Low levels of a sum of two powers, bounded by tangent power laws

In the continuum in three dimensions, H = −∇² + V(r) (ħ = 1, mass ½), with V(r) = √r − 15/r. A level (n,ℓ) has n radial nodes and angular momentum ℓ. Bound (0,0), (0,1), (1,1), (2,0), (1,2), (0,4), (2,1), (1,3) and (3,0), with errors relative to each level's kinetic energy.

Bounds are rounded outwards (lower ones down, upper ones up). Errors and gaps come from the printed numbers.

Here V′ = 15/r² + 0.5/√r is positive, and V″ = −30/r³ − 0.25/r^(3/2). If V is a convex function of h(r), each tangent c + a h lies below V and bounds every level from below, by min–max. Concavity gives upper bounds. Any contact radius t is valid. The tables round the best t, and give the tangent's a and c, the level in the potential a h, and the bound that results. Errors are measured from the middle of the node count's intervals, in the last table.

For h = −1/r, rV″ + 2V′ = 0.75/√r is positive, so V is convex in h. Then a = 15 + 0.5t^(3/2) and c = 1.5√t. The Coulomb levels give E ≥ c − 0.25a²/N², with N = n + ℓ + 1. This is best where t³V′ = 15t + 0.5t^(5/2) equals 2N².
level | N | t | a | c | level of a h | lower | error
(0,0) | 1 | 0.133 | 15.02425 | 0.5470 | −56.4320 | −55.885 | 0.11%
(0,1) | 2 | 0.53 | 15.19292 | 1.0920 | −14.4266 | −13.335 | 0.45%
(1,1) | 3 | 1.15 | 15.6166 | 1.609 | −6.774 | −5.17 | 2.4%
(2,0) | 3 | 1.15 | 15.6166 | 1.609 | −6.774 | −5.17 | 3.2%
(1,2) | 4 | 1.96 | 16.372 | 2.100 | −4.188 | −2.09 | 4.0%
(0,4) | 5 | 2.9 | 17.4693 | 2.5544 | −3.0518 | −0.498 | 2.0%
(2,1) | 4 | 1.96 | 16.372 | 2.100 | −4.188 | −2.09 | 5.7%
(1,3) | 5 | 2.9 | 17.47 | 2.554 | −3.052 | −0.50 | 5.4%
(3,0) | 4 | 1.96 | 16.372 | 2.100 | −4.188 | −2.09 | 6.6%

For h = r², rV″ − V′ = −45/r² − 0.75/√r is negative, so V is concave in h. Then a = 7.5/t³ + 0.25/t^(3/2) and c = 0.75√t − 22.5/t. The oscillator gives E ≤ c + M√a, with M = 4n + 2ℓ + 3. This is best where t³V′ = 15t + 0.5t^(5/2) equals 0.5M².
level | M | t | a | c | level of a h | upper | error
(0,0) | 3 | 0.3 | 279.3 | −74.59 | 50.14 | −24.4 | 56%
(0,1) | 5 | 0.81 | 14.46 | −27.10 | 19.01 | −8.0 | 36%
(1,1) | 9 | 2.4 | 0.6098 | −8.213 | 7.028 | −1.18 | 56%
(2,0) | 11 | 3.3 | 0.2504 | −5.456 | 5.504 | 0.05 | 73%
(1,2) | 11 | 3.3 | 0.2504 | −5.456 | 5.504 | 0.05 | 46%
(0,4) | 11 | 3.3 | 0.2504 | −5.456 | 5.504 | 0.05 | 16%
(2,1) | 13 | 4.3 | 0.1224 | −3.677 | 4.548 | 0.88 | 63%
(1,3) | 13 | 4.3 | 0.1224 | −3.677 | 4.548 | 0.88 | 39%
(3,0) | 15 | 5.3 | 0.07087 | −2.519 | 3.993 | 1.48 | 76%

For h = √r, rV″ + V′/2 = −22.5/r² is negative, so V is concave in h. Then a = 30/t^(3/2) + 1 and c = −45/t. By scaling, E ≤ c + ε a^(4/5), where ε is a node-count bound for −∇² + √r.
level | ε | t | a | c | level of a h | upper | error
(0,0) | 1.8334 | 0.23 | 272.98 | −195.65 | 162.99 | −32.6 | 41%
(0,1) | 2.3005 | 0.69 | 53.342 | −65.22 | 55.40 | −9.8 | 24%
(1,1) | 2.8544 | 1.9 | 12.455 | −23.684 | 21.468 | −2.21 | 41%
(2,0) | 3.0512 | 2.5 | 8.5895 | −18.000 | 17.047 | −0.95 | 58%
(1,2) | 3.1204 | 2.8 | 7.4030 | −16.071 | 15.479 | −0.59 | 31%
(0,4) | 3.2124 | 3.1 | 6.4964 | −14.516 | 14.354 | −0.16 | 9.1%
(2,1) | 3.2859 | 3.4 | 5.7852 | −13.235 | 13.382 | 0.15 | 46%
(1,3) | 3.3576 | 3.8 | 5.0499 | −11.842 | 12.265 | 0.43 | 25%
(3,0) | 3.4522 | 4.2 | 4.4854 | −10.714 | 11.469 | 0.76 | 59%

A validated node count gives the true levels. They are shown with the gap between the best bounds above, the uncertified kinetic energy and mean radius, and the local power 1 + rV″/V′ there:
level | E between | envelope gap | ⟨T⟩ | ⟨r⟩ | power
(0,0) | −55.8213 and −55.8211 | 41% | 56.5 | 0.200 | −1.00
(0,1) | −13.2692 and −13.2691 | 24% | 14.5 | 0.656 | −0.97
(1,1) | −5.0046 and −5.0045 | 43% | 6.85 | 1.59 | −0.91
(2,0) | −4.9518 and −4.9517 | 61% | 6.88 | 1.73 | −0.89
(1,2) | −1.9214 and −1.9213 | 35% | 4.26 | 2.54 | −0.82
(0,4) | −0.4377 and −0.4376 | 11% | 3.06 | 3.12 | −0.77
(2,1) | −1.8455 and −1.8454 | 52% | 4.30 | 2.80 | −0.80
(1,3) | −0.332 and −0.331 | 30% | 3.10 | 3.56 | −0.73
(3,0) | −1.8043 and −1.8042 | 66% | 4.32 | 2.94 | −0.78

Of the eight steps between these levels in order of energy, the envelopes prove (0,0) < (0,1) and (0,1) < (1,1). Convexity in −1/r itself (Baumgartner–Grosse–Martin) puts (2,0) above (1,1), (2,1) above (1,2), (1,3) above (0,4) and (3,0) above (2,1), in fact by 0.053, 0.076, 0.11 and 0.041. Concavity in r² puts (2,0) below (1,2), (1,2) below (0,4) and (2,1) below (1,3), in fact by 3.0, 1.5 and 1.5.